The order of the low levels of Li₂⁴⁺ beside two charges −1/2 (centred triangle, R = 0.8 bohr)

Two electrons move in the continuum around fixed point charges: Li(2), X(1) and X(2) form an equilateral triangle, at a distance R from Li(1) at its centre, where R = 0.8. In atomic units Ĥ = h₁ + h₂ + 1/r₁₂, with h = −∇²/2 − 3/r_Li(1) − 3/r_Li(2) + (1/2)/r_X(1) + (1/2)/r_X(2). Energies omit the Coulomb energy among the centres, −2·(3/2)/0.8 + 9/0.8 − 2·(3/2)/1.3856 + (1/4)/1.3856 ≈ 5.515. The point group is C2v, with Li(1) at (0, 0, −0.29), Li(2) at (0, 0, 0.51), X(1) at (0, 0.69, −0.69) and X(2) at (0, −0.69, −0.69). Levels are numbered 1¹A₁, 2¹A₁, … in each sector. How much of their order can be proved?

Bounds are rounded outwards (lower ones down, upper ones up). Gaps come from the printed numbers.

The states of h below −0.64 are counted by the eigenvalues above 1 of its Birman–Schwinger kernel. Expanding that in 2024 Sturmians, with a bound on the rest, shows that eigenvalue number 31 is at most 0.955, so there are only 30: 13×a₁ + 7×b₁ + 7×b₂ + 3×a₂. Gaussian orbitals |i⟩ approximate those, and 3×a₁ + 2×b₁ + 2×b₂ more allow for correlation. Bounds on their residuals prove h ≥ Σ eᵢ|i⟩⟨i| − 0.64(1 − P), where P projects on all 37. These are the main ones used below, with their radius about the centre of |charge|, their mean inverse distance from each kind of centre (which shows where they sit) and their e:

orbital | √⟨r²⟩ | ⟨1/r_Li(1)⟩ | ⟨1/r_Li(2)⟩ | ⟨1/r_X(1)⟩ | e
1a₁ | 0.595 | 2.14 | 2.50 | 0.92 | −8.181
2a₁ | 0.756 | 2.34 | 2.04 | 1.00 | −5.200
1b₁ | 1.20 | 1.00 | 1.06 | 0.72 | −2.962
1b₂ | 1.22 | 0.98 | 1.08 | 0.79 | −2.862
3a₁ | 1.7 | 0.72 | 0.92 | 0.59 | −2.434
4a₁ | 2.1 | 0.72 | 0.66 | 0.53 | −1.745
5a₁ | 2.0 | 0.68 | 0.64 | 0.66 | −1.492
2b₁ | 2.1 | 0.61 | 0.61 | 0.54 | −1.476

Without repulsion a configuration has its bare energy, the sum of its e. A state with an electron outside P is only known to lie above −8.181 − 0.64 = −8.821, a ceiling on every bound from these orbitals. Bazley's projection restores part of the repulsion: by Cauchy–Schwarz, 1/r₁₂ is at least the operator that is (Q r₁₂ Q)⁻¹ on a set Q of configurations and 0 elsewhere, so that replacement lowers every level. Here Q holds all 1369 products, and the true Ĥ in the same space gives upper bounds (42 s). Each gap is relative to the level's distance below the one-electron ion at −8.179.

level | leading configuration (uncertified) | its bare energy | lower | upper | gap
1¹A₁ | (1a₁)² 98% | −8.181 − 8.181 = −16.362 | −14.755 | −14.648 | 1.7%
1³A₁ | 1a₁ 2a₁ over 99% | −8.181 − 5.200 = −13.381 | −12.317 | −12.293 | 0.58%
2¹A₁ | 1a₁ 2a₁ 97% | −8.181 − 5.200 = −13.381 | −11.661 | −11.489 | 5.2%
1³B₁ | 1a₁ 1b₁ 97% | −8.181 − 2.962 = −11.143 | −10.276 | −10.250 | 1.3%
1³B₂ | 1a₁ 1b₂ 97% | −8.181 − 2.862 = −11.043 | −10.183 | −10.156 | 1.4%
1¹B₁ | 1a₁ 1b₁ 94% | −8.181 − 2.962 = −11.143 | −10.167 | −10.106 | 3.2%
1¹B₂ | 1a₁ 1b₂ 94% | −8.181 − 2.862 = −11.043 | −10.077 | −10.019 | 3.2%
2³A₁ | 1a₁ 3a₁ 97% | −8.181 − 2.434 = −10.615 | −9.953 | −9.940 | 0.74%
3¹A₁ | 1a₁ 3a₁ 94% | −8.181 − 2.434 = −10.615 | −9.880 | −9.842 | 2.3%
3³A₁ | 1a₁ 4a₁ 92% | −8.181 − 1.745 = −9.926 | −9.390 | −9.369 | 1.8%
4¹A₁ | 1a₁ 4a₁ 88% | −8.181 − 1.745 = −9.926 | −9.366 | −9.328 | 3.3%
5¹A₁ | 1a₁ 5a₁ 75% | −8.181 − 1.492 = −9.673 | −9.180 | −9.136 | 4.6%
4³A₁ | 1a₁ 5a₁ 86% | −8.181 − 1.492 = −9.673 | −9.136 | −9.111 | 2.7%
2³B₁ | 1a₁ 2b₁ 87% | −8.181 − 1.476 = −9.657 | −9.135 | −9.114 | 2.2%
2¹B₁ | 1a₁ 2b₁ 89% | −8.181 − 1.476 = −9.657 | −9.130 | −9.106 | 2.6%

The same calculation puts every other level at −9.084 or above, so exactly 8·1 + 7·3 = 29 states lie lower, counting each level's spin and spatial degeneracy. The proved order is 1¹A₁ < 1³A₁ < 2¹A₁ < 1³B₁ < {1³B₂, 1¹B₁} < 1¹B₂ < 2³A₁ < 3¹A₁ < 3³A₁ < 4¹A₁ < {5¹A₁, 4³A₁, 2³B₁, 2¹B₁}, with chains of overlapping enclosures in braces. Within braces, 5¹A₁ lies below 2³B₁ and 2¹B₁.

Separate Temple–Lehmann bounds with correlated Gaussians narrow 1¹A₁ to [−14.6550373, −14.6549963], 1³A₁ to [−12.2949028, −12.2948139] and 1³B₁ to [−10.254847, −10.254513].

Where one configuration makes up at least half of both a triplet and a singlet of the same symmetry, the best of these enclosures test Hund's rule. The means are those of the pure configuration in each spin:

configuration | levels | ⟨r₁₂⟩ | ⟨1/r₁₂⟩ | singlet − triplet | lower level
1a₁ 2a₁ | 1³A₁, 2¹A₁ | 1.03, 0.677 | 1.11, 2.03 | [0.6338139, 0.8059028] | triplet
1a₁ 1b₁ | 1³B₁, 1¹B₁ | 1.27, 1.15 | 0.929, 1.14 | [0.087513, 0.148847] | triplet
1a₁ 1b₂ | 1³B₂, 1¹B₂ | 1.28, 1.16 | 0.926, 1.13 | [0.079, 0.164] | triplet
1a₁ 3a₁ | 2³A₁, 3¹A₁ | 1.66, 1.63 | 0.704, 0.837 | [0.060, 0.111] | triplet
1a₁ 4a₁ | 3³A₁, 4¹A₁ | 2.02, 2.02 | 0.595, 0.654 | [0.003, 0.062] | triplet
1a₁ 5a₁ | 4³A₁, 5¹A₁ | 2.01, 2.00 | 0.611, 0.649 | [−0.069, 0.000] | undecided
1a₁ 2b₁ | 2³B₁, 2¹B₁ | 2.02, 2.02 | 0.593, 0.613 | [−0.016, 0.029] | undecided